Which operators carry a lower bound: 4 electrons in 4 orbitals of [F···CH₃···OOH]⁻ with C 1.37 Å from F and 3.60 Å from O6

The reacting complex [F···CH₃···OOH]⁻, with C 1.37 Å from F and 3.60 Å from O6, in a straight line. Bond lengths in Å: O6–O7 1.42. We keep 4 electrons in 4 localized RHF/6-31G orbitals, and freeze the other 32. Filled in the mean field: 1 = σ(O6–O7), 2 = p(O6). Empty: 3 = σ*(O6–O7), 4 = σ*(C–F).

Let a_p and b_p remove an up and a down electron from orbital p, and E_pq = a_p†a_q + b_p†b_q. Then H = Σ h_pq E_pq + ½ Σ (pq|rs) (E_pq E_rs − δ_qr E_ps) is defined by these rounded integrals, with h_pq = h_qp and (pq|rs) = (qp|rs) = (rs|pq). Any others are set to zero. That can drop small repulsion integrals, apart from their mean field, which we add to h. With that and the rounding, this H is only a model of the active space. Energies are in millihartree.
h11 = −2304, h22 = −1894, h33 = −1645, h44 = 78, h13 = −239, h24 = −43, h34 = −5
(11|11) = 751, (11|22) = 512, (11|33) = 681, (11|44) = 125, (22|22) = 754, (22|33) = 614, (22|44) = 138, (33|33) = 723, (33|44) = 129, (44|44) = 641
(12|12) = 21, (13|13) = 208, (23|23) = 31
(11|13) = −65, (11|24) = 12, (22|12) = 2, (22|13) = 163, (22|24) = 20, (33|12) = 2, (33|13) = 49, (33|24) = 16, (44|12) = 3, (44|13) = 7, (44|24) = −9
(12|23) = 23, (13|24) = 6

E₀ is the lowest energy of this finite-basis H for N↑ = 2 up and N↓ = 2 down electrons. Write u_p = a_p†a_p and d_p = b_p†b_p for the occupations. ⟨H⟩ is linear in the moments, the expectation values of normal-ordered products, which make up the reduced density matrices (RDMs). As H is real, we can take the state to be real, so that a product and its adjoint have the same moment. We also average every state over exchanging up and down, so that ⟨d1⟩ = ⟨u1⟩ and so on. Minimizing ⟨H⟩ over all values of the moments that meet a chosen set of necessary conditions is a semidefinite program, and gives a lower bound (the variational 2-RDM method, or bootstrap).

The N-representability conditions that we impose are:
- Sum rules: ⟨(N↑ − 2)X⟩ = ⟨(N↓ − 2)X⟩ = 0, where X is 1, a_p†a_q or b_p†b_q.
- Box bounds: a product of occupations has a moment between 0 and 1, and any other moment is within ±0.5.
- ⟨A†A⟩ ≥ 0 for each single operator A that is a product of one or two creators or annihilators.
- The square O†O has ⟨O†O⟩ ≥ 0 for every real combination O of the operators in a chosen basis, so that their moment matrix ⟨A†B⟩ is positive semidefinite. It has a block for each way of changing N↑ and N↓, up to exchanging them: a†a (with b†b and 1), a†b, aa, ba, a†a†, a†b†, a and a†. Complete blocks give the P (pair), Q (hole pair) and G (particle–hole) conditions.

This H is small enough to diagonalize, so we do that first. To make a trial state, we take the main kets of the exact lowest state, and optimize and round their amplitudes. This trial state, which we don't normalize, gives an upper bound. In its kets, pq creates the singlet pair a_p†b_q† + a_q†b_p†, and pp creates a_p†b_p†.
ψ = 200|11 22⟩ − 25|22 33⟩ − 7|11 33⟩ + 3|13 22⟩
Its energy is U ≈ −4911.776, and its correlation energy, counted from its first ket, is 27. The orbitals hold 1.97, 2.00, 0.03 and 0.00 electrons. By the gap we mean U minus the lower bound, and by a gain or loss a rise or fall of the lower bound. We also use E₀ to judge our progress and decide when to stop.

We start with all 101 operators in the basis. The bound is then −4911.878, and the gap is 0.102. Adding the T1 and T2 conditions as well, ⟨O†O + OO†⟩ ≥ 0 for every cubic O, would leave 0.099. The question is which of our operators the bound needs, if we let the gap grow to a limit of about 5.0. Choices are made before rounding, and ties or very near ties are broken arbitrarily. Gains, losses and computed bounds follow from the rounded gaps, so a very small gain or loss shows as zero. Moments, matrix entries, weights and other diagnostics are each rounded from unrounded values, so they can disagree in the last digits, or show as zero when small. Numbers are computed in floating point unless they are called proved. Proved bounds are rounded outwards, and the windows between them come from the printed numbers, as do percentages. By the minimizer we mean the optimal moments, taken near their analytic centre if they aren't unique.

Leaving aside the smallest blocks:
block | operators | gap without it | gap with no other block
a†a | 33 | 0.851 | 3.68
a†b | 16 | 0.105 | 306
aa | 6 | 0.102 | 1221
ba | 16 | 0.103 | 583
a†a† | 6 | 0.102 | 1221
a†b† | 16 | 2.510 | 326

The dual solution is a certificate: it writes ⟨H⟩ as the bound plus nonnegative terms, such as weighted squares. A term's slack is its value in ψ, so the slacks add up to the gap and show where the bound, or ψ, falls short. In a tight certificate, an operator's square can therefore have a large weight only if the operator nearly annihilates ψ. A certificate's split into squares isn't unique, so squares that we quote in different places can come from different splits.

These are some of the certificate's main squares:
weight | operator | slack
568 | a1†b3 + 0.23 a1†b1 + 0.17 a3†b3 − 0.12 a3†b1 + … | 0.002
451 | b1†b3 + 0.77 a1†a3 + 0.12 a3†a1 + 0.2 + … | 0.05
367 | a2†b2† + 0.06 a1†b1† + 0.05 a1†b3† + 0.05 a3†b1† + … | 0.0001
324 | a1†b3† − 0.38 a3†b1† − 0.29 a1†b1† + 0.07 a2†b4† + … | 0.003
278 | a3†b1† − 0.46 a1†b1† + 0.11 a4†b2† + 0.1 a2†b4† + … | 0.01
181 | a1†a3 − 0.28 d1 − 0.24 d3 + 0.21 u1 + … | 0.01
175 | b2†b3 − 0.25 a1†a4 − 0.11 b2†b1 + 0.05 b1†b4 + … | 0.003
174 | a2†a3 − 0.25 b1†b4 − 0.11 a2†a1 + 0.04 b3†b2 + … | 0.003
146 | a1†b1† + 0.12 a3†b3† − 0.05 a2†b3† − 0.05 a3†b2† + … | 0.0005
To see why a1†b3 and a3†b1 go together, note that a1†b3|22 33⟩ = −a3†b1|11 22⟩. These kets have amplitudes −25 and 200 in ψ, so they cancel in a1†b3 − 0.12 a3†b1. Its square averages to 0.00002 in ψ, against 0.015 for a1†b3 alone.
Note that b1†b3|22 33⟩ = a3†a1|11 22⟩. These kets have amplitudes −25 and 200 in ψ, so they cancel in b1†b3 + 0.12 a3†a1. Its square averages to 0.00025 in ψ, against 0.016 for b1†b3 alone.
Since a2†b2† puts an electron into the nearly full p(O6), it nearly annihilates ψ, and its square averages to only 0.0012 there.

We first remove the whole of blocks a†b, aa, ba, a†a†, a and a†, which leaves a gap of 0.117. We then try removing each operator in turn, and drop u1, a1†a4, a3†a2, u3, a3†a4, a4†a1, a4†a3, u4, b2†b4, b4†b1, b4†b3, d4, a1†b2†, a1†b3†, a1†b4†, a2†b1†, a2†b3†, a3†b2†, a3†b4†, a4†b1†, a4†b3† and a4†b4†, which add little. That leaves a gap of 0.140. From here we remove one operator at a time. Removing an operator is like adding an infinite ε to its diagonal entry in the moment matrix. As ε grows, the bound falls at the rate Z, the operator's diagonal entry in the certificate's Gram matrix. But Z shrinks as other operators take over, at first over the range r = −Z/(dZ/dε). So Zr is a rough guide to the loss. It is usually too low, and far too low if the others can't take over fully. One extra solve gives Z and r for every operator, from the interior-point solver's Hessian on the central path at a barrier weight of gap/200. The first time, we try every removal by solving again. After that we try the four with the least Zr, five at random, and those that lost least when last tried. We take the one that loses least, and the tables show it with a random sample of the others that we tried.

With 27 operators left, the gap is 0.140. We try 27 removals, and show 7.
operator | Z | r | Zr | loss
a1†a2 | 4.6 | 0.0017 | 0.008 | 0.021
a4†a2 | 0.061 | 0.51 | 0.031 | 0.052
d1 | 33 | 0.00022 | 0.007 | 48.1
b1†b3 | 439 | 0.000008 | 0.004 | 209.2
b2†b1 | 54 | 0.00017 | 0.009 | 0.241
b3†b2 | 0.37 | 0.20 | 0.074 | 0.097
a4†b2† | 1.0 | 0.00090 | 0.001 | 0.030
We remove a1†a2, which moves an electron from p(O6) to σ(O6–O7).
The new minimizer has ⟨a1†b2†b1a2⟩ = −0.00022 (0.00000 in ψ; coefficient 42 in ⟨H⟩, counting every term with this moment). For A = a2†a1, B = b2†b1, C = a1†a2 and D = b1†b2,
⟨A†A⟩ = ⟨u1⟩ − ⟨u1u2⟩ = 0.00131
⟨A†B⟩ = ⟨a1†b2†b1a2⟩ = −0.00022, ⟨B†B⟩ = ⟨u1⟩ − ⟨u1u2⟩ = 0.00131
⟨A†C⟩ = 0, ⟨B†C⟩ = ⟨a1†b1†b2a2⟩ = 0.00430, ⟨C†C⟩ = ⟨u2⟩ − ⟨u1u2⟩ = 0.0152
⟨A†D⟩ = ⟨a1†b1†b2a2⟩ = 0.00430, ⟨B†D⟩ = 0, ⟨C†D⟩ = ⟨a1†b2†b1a2⟩ = −0.0002, ⟨D†D⟩ = ⟨u2⟩ − ⟨u1u2⟩ = 0.0152
So O = A + B − 0.3C − 0.3D has ⟨O†O⟩ = −0.00028, against 0.000052 in ψ.

With 26 operators left, the gap is 0.161. We try 9 removals, and show 8.
operator | Z | r | Zr | loss
a2†a1 | 147 | 0.00022 | 0.032 | 27.01
a3†a1 | 8.4 | 0.00061 | 0.005 | 0.509
d1 | 51 | 0.00025 | 0.013 | 48.0
b1†b3 | 549 | 0.000009 | 0.005 | 209.2
b3†b4 | 440 | 0.00024 | 0.11 | 0.061
a2†b2† | 363 | 0.0013 | 0.47 | 1.174
a2†b4† | 2.0 | 0.00085 | 0.002 | 0.029
a4†b2† | 1.3 | 0.00086 | 0.001 | 0.030
We remove a2†b4†, which puts a pair into p(O6) and σ*(C–F).
The new minimizer has ⟨a2†b4†b2a4⟩ = 0.5 (0.00 in ψ; coefficient 0 in ⟨H⟩), ⟨u2⟩ = 1.00, ⟨u4⟩ = 0.00 and ⟨u2d4⟩ = 0.00. For O = a2†b4† − a4†b2†,
⟨O†O⟩ = 2[1 − ⟨u2⟩ − ⟨u4⟩ + ⟨u2d4⟩] − 2⟨a2†b4†b2a4⟩ = 0.00 − 1.00 = −1.00, against less than 0.01 in ψ.

Next we remove b4†b2, which leaves a gap of 0.199.

With 24 operators left, the gap is 0.199. We try 11 removals, and show 8.
operator | Z | r | Zr | loss
u2 | 53 | 0.00054 | 0.029 | 0.055
a4†a2 | 0.13 | 1.3 | 0.17 | 0.257
d1 | 72 | 0.00021 | 0.015 | 48.0
b1†b3 | 462 | 0.00011 | 0.051 | 212.0
b2†b3 | 7.8 | 0.0016 | 0.012 | 31.0
b3†b1 | 14 | 0.014 | 0.20 | 0.652
b3†b4 | 384 | 0.00016 | 0.061 | 0.053
a4†b2† | 5.8 | 0.0013 | 0.008 | 0.014
We remove a4†b2†, which puts a pair into p(O6) and σ*(C–F).

With 23 operators left, the gap is 0.213. We try 10 removals, and show 9.
operator | Z | r | Zr | loss
u2 | 47 | 0.00054 | 0.025 | 0.052
a2†a3 | 249 | 0.00026 | 0.065 | 31.0
a3†a1 | 9.1 | 0.014 | 0.13 | 0.546
d1 | 92 | 0.00020 | 0.018 | 48.1
b1†b4 | 105 | 0.000082 | 0.009 | 0.519
b2†b1 | 10 | 0.0015 | 0.015 | 21.01
b2†b3 | 7.9 | 0.0015 | 0.012 | 31.0
b3†b2 | 0.35 | 0.16 | 0.056 | 0.082
b3†b4 | 330 | 0.00013 | 0.043 | 0.039
We remove b3†b4, which moves an electron from σ*(C–F) to σ*(O6–O7). That makes the constant matter more: its loss rises from 0.475 to 1.693.
The new minimizer has ⟨a1†a4†a3a2⟩ = −0.0010 (0.0000 in ψ; coefficient −24 in ⟨H⟩). For A = b3†b4, B = a2†a1 and C = b1†b2,
⟨A†A⟩ = ⟨u4⟩ − ⟨u3u4⟩ = 0
⟨A†B⟩ = ⟨a1†b3†b4a2⟩ = 0, ⟨B†B⟩ = ⟨u1⟩ − ⟨u1u2⟩ = 0.0013
⟨A†C⟩ = ⟨a1†a4†a3a2⟩ = −0.0010, ⟨B†C⟩ = ⟨a1†b1†b2a2⟩ = 0.0044, ⟨C†C⟩ = ⟨u2⟩ − ⟨u1u2⟩ = 0.0151
So O = A − 0.8B + 0.3C has ⟨O†O⟩ = −0.00052, against 0.00011 in ψ.

With 22 operators left, the gap is 0.252. We try 11 removals, and show 7.
operator | Z | r | Zr | loss
u2 | 50 | 0.00071 | 0.036 | 0.070
a2†a3 | 113 | 0.00039 | 0.044 | 40.9
a4†a2 | 0.16 | 1.1 | 0.18 | 0.292
b2†b1 | 5.9 | 0.0012 | 0.007 | 21.01
d2 | 220 | 0.00032 | 0.070 | 58.0
b2†b3 | 16 | 0.0021 | 0.034 | 31.0
b3†b1 | 8.6 | 0.019 | 0.16 | 0.634
We remove u2, which counts the up electrons in p(O6).
The new minimizer has ⟨u2a1†a4⟩ = 0.0010 (0.0000 in ψ; coefficient 0 in ⟨H⟩). For A = b1†b4, B = u2 and C = d2,
⟨A†A⟩ = ⟨u4⟩ − ⟨u1u4⟩ = 0.00020
⟨A†B⟩ = ⟨d2a1†a4⟩ = 0.00050, ⟨B†B⟩ = ⟨u2⟩ = 0.99836
⟨A†C⟩ = ⟨u2a1†a4⟩ = 0.00101, ⟨B†C⟩ = ⟨u2d2⟩ = 0.99827, ⟨C†C⟩ = ⟨u2⟩ = 0.99836
So O = A + 0.8B − 0.8C has ⟨O†O⟩ = −0.00050, against 0 in ψ.

With 21 operators left, the gap is 0.322. We try 10 removals, and show 9.
operator | Z | r | Zr | loss
1 | 332 | 0.00026 | 0.086 | 51.3
a1†a3 | 848 | 0.00057 | 0.48 | 263.6
a4†a2 | 0.14 | 1.3 | 0.18 | 0.240
d1 | 44 | 0.00044 | 0.019 | 48.1
b1†b4 | 119 | 0.00043 | 0.051 | 17.96
b2†b1 | 6.6 | 0.0015 | 0.010 | 21.01
b2†b3 | 13 | 0.0026 | 0.034 | 31.0
b3†b2 | 0.25 | 0.23 | 0.058 | 0.096
a3†b1† | 195 | 0.0025 | 0.49 | 0.453
We remove b3†b2, which moves an electron from p(O6) to σ*(O6–O7).
The new minimizer has ⟨a2†b3†b2a3⟩ = −0.0015 (0.0000 in ψ; coefficient 62 in ⟨H⟩), ⟨u2⟩ = 1.00, ⟨u3⟩ = 0.0167, ⟨u2u3⟩ = 0.0152 and ⟨a2†b2†b3a3⟩ = −0.040. For O = a2†a3 + 0.6 b2†b3 + 0.04 b3†b2,
⟨O†O⟩ = 1.36[⟨u3⟩ − ⟨u2u3⟩] + 0.0016[⟨u2⟩ − ⟨u2u3⟩] + 1.2⟨a2†b3†b2a3⟩ + 0.08⟨a2†b2†b3a3⟩ = 0.00204 + 0.00158 − 0.00180 − 0.00320 = −0.00138, against 0.00046 in ψ.

With 20 operators left, the gap is 0.418. We try 11 removals, and show 8.
operator | Z | r | Zr | loss
a1†a3 | 781 | 0.00086 | 0.67 | 266.3
a2†a4 | 218 | 0.0010 | 0.22 | 35.1
a4†a2 | 0.17 | 1.7 | 0.29 | 0.409
d1 | 78 | 0.00050 | 0.039 | 48.1
b3†b1 | 12 | 0.053 | 0.64 | 2.58
d3 | 98 | 0.00059 | 0.058 | 61.0
a2†b2† | 348 | 0.0010 | 0.35 | 30.0
a3†b1† | 198 | 0.0026 | 0.51 | 0.616
We remove a4†a2, which moves an electron from p(O6) to σ*(C–F). That makes b3†b1 matter more: its loss rises from 2.58 to 14.36.
The new minimizer has ⟨a1†b2†b4a3⟩ = −0.025 (0.000 in ψ; coefficient 24 in ⟨H⟩) and ⟨u3⟩ = 0.0159 (0.0168 in ψ). For A = b1†b3, B = a3†a1, C = a4†a2 and D = d1,
⟨A†A⟩ = ⟨u3⟩ − ⟨u1u3⟩ = 0.01521
⟨A†B⟩ = ⟨a1†b1†b3a3⟩ = −0.1210, ⟨B†B⟩ = ⟨u1⟩ − ⟨u1u3⟩ = 0.984
⟨A†C⟩ = ⟨a1†b2†b4a3⟩ = −0.0250, ⟨B†C⟩ = −⟨a1†a4†a3a2⟩ = 0.003, ⟨C†C⟩ = ⟨u2⟩ − ⟨u2u4⟩ = 1.00
⟨A†D⟩ = ⟨a1†a3⟩ = 0.012, ⟨B†D⟩ = ⟨d1a1†a3⟩ = 0.01, ⟨C†D⟩ = ⟨d1a2†a4⟩ = −0.01, ⟨D†D⟩ = ⟨u1⟩ = 0.98
So O = A + 0.12B + 0.02C − 0.01D has ⟨O†O⟩ = −0.00041, against 0.00045 in ψ.

With 19 operators left, the gap is 0.827. We try 13 removals, and show 8.
operator | Z | r | Zr | loss
a2†a3 | 41 | 0.0014 | 0.057 | 41.0
d1 | 45 | 0.00047 | 0.021 | 48.1
b2†b1 | 4.5 | 0.0029 | 0.013 | 21.00
d2 | 147 | 0.0074 | 1.1 | 467
b3†b1 | 14 | 0.048 | 0.67 | 14.36
d3 | 62 | 0.00058 | 0.036 | 60.8
a3†b1† | 154 | 0.0045 | 0.69 | 0.460
a3†b3† | 6.7 | 0.11 | 0.74 | 32.1
We remove a3†b1†, which puts a pair into σ(O6–O7) and σ*(O6–O7). That makes d1 matter more: its loss rises from 48.1 to 191.6.
The new minimizer has ⟨a1†a3⟩ = 0.0115 (0.0129 in ψ; coefficient −956 in ⟨H⟩) and ⟨a1†b3†b2a2⟩ = −0.0004 (0.0005 in ψ; coefficient 92 in ⟨H⟩). For A = a3†b1†, B = a2†b2† and C = a1†b1†,
⟨A†A⟩ = 1 − ⟨u1⟩ − ⟨u3⟩ + ⟨u1d3⟩ = 0
⟨A†B⟩ = ⟨a1†b3†b2a2⟩ = −0.0004, ⟨B†B⟩ = 1 − 2⟨u2⟩ + ⟨u2d2⟩ = 0.0022
⟨A†C⟩ = −⟨a1†a3⟩ + ⟨d1a1†a3⟩ = 0.0038, ⟨B†C⟩ = ⟨a1†b1†b2a2⟩ = 0.0058, ⟨C†C⟩ = 1 − 2⟨u1⟩ + ⟨u1d1⟩ = 0.015
So O = A + 0.7B − 0.5C has ⟨O†O⟩ = −0.0036, against 0.00052 in ψ.

With 18 operators left, the gap is 1.287. We try 12 removals, and show 6.
operator | Z | r | Zr | loss
a2†a1 | 298 | 0.0078 | 2.3 | 27.83
a2†a4 | 416 | 0.0061 | 2.5 | 123.4
a3†a1 | 3.1 | 0.079 | 0.24 | 12.56
b1†b3 | 171 | 0.0013 | 0.22 | 230.8
d2 | 135 | 0.0070 | 0.95 | 467
a1†b1† | 240 | 0.0080 | 1.9 | 3.33
We remove a1†b1†, which puts a pair into σ(O6–O7).
The new minimizer has ⟨u1d1⟩ = 0.962 (0.984 in ψ), ⟨u1⟩ = 0.981, ⟨u3⟩ = 0.02, ⟨u3d3⟩ = 0.00 and ⟨a1†b1†b3a3⟩ = −0.13. For O = a1†b1† + 0.1 a3†b3†,
⟨O†O⟩ = [1 − 2⟨u1⟩ + ⟨u1d1⟩] + 0.01[1 − 2⟨u3⟩ + ⟨u3d3⟩] + 0.2⟨a1†b1†b3a3⟩ = 0.0000 + 0.0096 − 0.0260 = −0.0164, against 0.0006 in ψ.

Every removal that we try now would take the gap past our limit, so we stop. A check of all the removals shows that the cheapest, of a3†a1, would raise it to 18.20. We end with these 17 operators, for which the bound is −4916.40 and the gap is 4.62:
Block a†a: 1, a1†a3, a2†a1, a2†a3, a2†a4, a3†a1, d1, b1†b2, b1†b3, b1†b4, b2†b1, d2, b2†b3, b3†b1, d3
Block a†b†: a2†b2†, a3†b3†

Losses don't add. Two operators that can stand in for each other lose more together than the sum, and two that need each other lose less. We try a random 40 of the 120 pairs that share an orbital or a block. These are the three that lose most relative to the sum, the two that lose least, and three more at random:
A | B | without A | without B | without both
1 | d3 | 127.2 | 135.5 | 137.8
a1†a3 | a3†a1 | 289.2 | 13.58 | 950
a1†a3 | d3 | 289.2 | 135.5 | 417
a2†a3 | a3†a1 | 86.4 | 13.58 | 99.6
a2†a3 | b1†b2 | 86.4 | 74.5 | 115.2
a3†a1 | b1†b4 | 13.58 | 17.81 | 31.5
a3†a1 | b3†b1 | 13.58 | 18.32 | 202.2
b2†b1 | b2†b3 | 21.05 | 31.0 | 98.0

For comparison, a greedy search upwards from an empty basis picks these, with the gap after each: a1†a3, a2†a4, b1†b3 and d4 → 913; u1 and u2 → 447; b3†b1 → 262.1; b2†b4 → 234.3; a1†b2† and a2†b3† → 188.3; a3†b2† → 157.3; a1†b2 and a2†b3 → 111.7; a3†b2 → 84.4; a2†b1 → 63.5; a2†b1† → 42.9; a1†b1 → 27.28.

For a proof in whole numbers, we take the conditions that we chose, and leave out operators or split blocks wherever that loses little. We then search for whole numbers near their sum-of-squares certificate for 2⟨H⟩, by lattice reduction and simulated annealing. Each Gram matrix Z below is given by its lower triangle. It is positive semidefinite, since in Gaussian elimination every pivot is positive, and so Σ Z_AB ⟨A†B⟩ ≥ 0.

a1†a3: 2031
b1†b3: 408 1013
1: −255 −817 826
a2†a4: 24 24 −196 496
d2: 546 531 −497 116 385
d3: 99 465 −474 100 273 276
d1: −330 270 −319 84 99 196 224
a2†a3: −7 0 2 −20 0 0 0 168
b2†b1: 64 −15 12 0 8 −9 −20 66 110
a2†a1: 45 −64 16 0 −4 −4 −12 76 42 91
b1†b4: 0 −20 32 0 −18 −18 −14 0 28 0 76
b1†b2: −8 −2 0 0 2 2 0 92 45 42 16 65
b2†b3: 0 4 0 0 0 0 0 62 0 26 0 26 52
b3†b1: 274 53 −40 24 77 16 −42 0 10 8 1 0 0 38
a3†a1: 54 142 −122 24 78 69 42 −1 0 −8 0 0 0 8 21
Pivots: 2031, 931, 164, 304, 6.2, 1.5, 0.12, 135, 80, 19, 61, 3.6, 15, 0.008, 0.007

a2†b2†: 970
a3†b3†: 62 4
Pivots: 970, 0.04

Single squares, with |O|² = O†O: 166|a2†b2|² + 372|a2†b3†|² + 158|a1†b1†|²
Sum rules: (N↑ − 2)(−3752 + 2306 u1 + 24 a1†a2 + 56 a1†a3 + 36 a1†a4 − 274 u2 + 128 a2†a4 + 2280 u3 − 40 a3†a4 − 1764 u4 + 1344 d1 + 24 b1†b2 + 56 b1†b3 + 704 d2 − 72 b2†b4 + 1380 d3 − 864 d4)
Subtract the averages of all these from 2⟨H⟩. For example, these coefficients of 2⟨H⟩ split as follows:
⟨a1†a3⟩: −1912 = −1744 (a†a) − 168 (sum rules)
⟨d1a1†a3⟩: −520 = −576 (a†a) + 56 (sum rules)
⟨u2a1†a3⟩: 1120 = 1064 (a†a) + 56 (sum rules)
⟨d2a1†a3⟩: 1304 = 1248 (a†a) + 56 (sum rules)
⟨a1†b1†b3a3⟩: 832 = 832 (a†a)
⟨d3a1†a3⟩: 392 = 336 (a†a) + 56 (sum rules)
⟨a2†b2†b3a3⟩: 124 = 124 (a†b†)
The remainder is −9834 + 17⟨u1u3⟩ + 34⟨u1u4⟩ + 20⟨u1d4⟩ + 3086⟨u2u4⟩ + 712⟨u2d4⟩ + 62⟨u3d3⟩ + 2146⟨u4d4⟩, which by the box bounds is at least −9834.
So E₀ ≥ −9834/2. The computed bound was −4916.40, so this shorter proof gives up 0.60.

With the trial state, we have proved −4917.00 ≤ E₀ ≤ −4911.77, a window of 5.23, or 19% of ψ's correlation energy. Our earlier diagonalization gave E₀ ≈ −4911.87, so the lower bound is off by 5.13 and the upper by 0.10.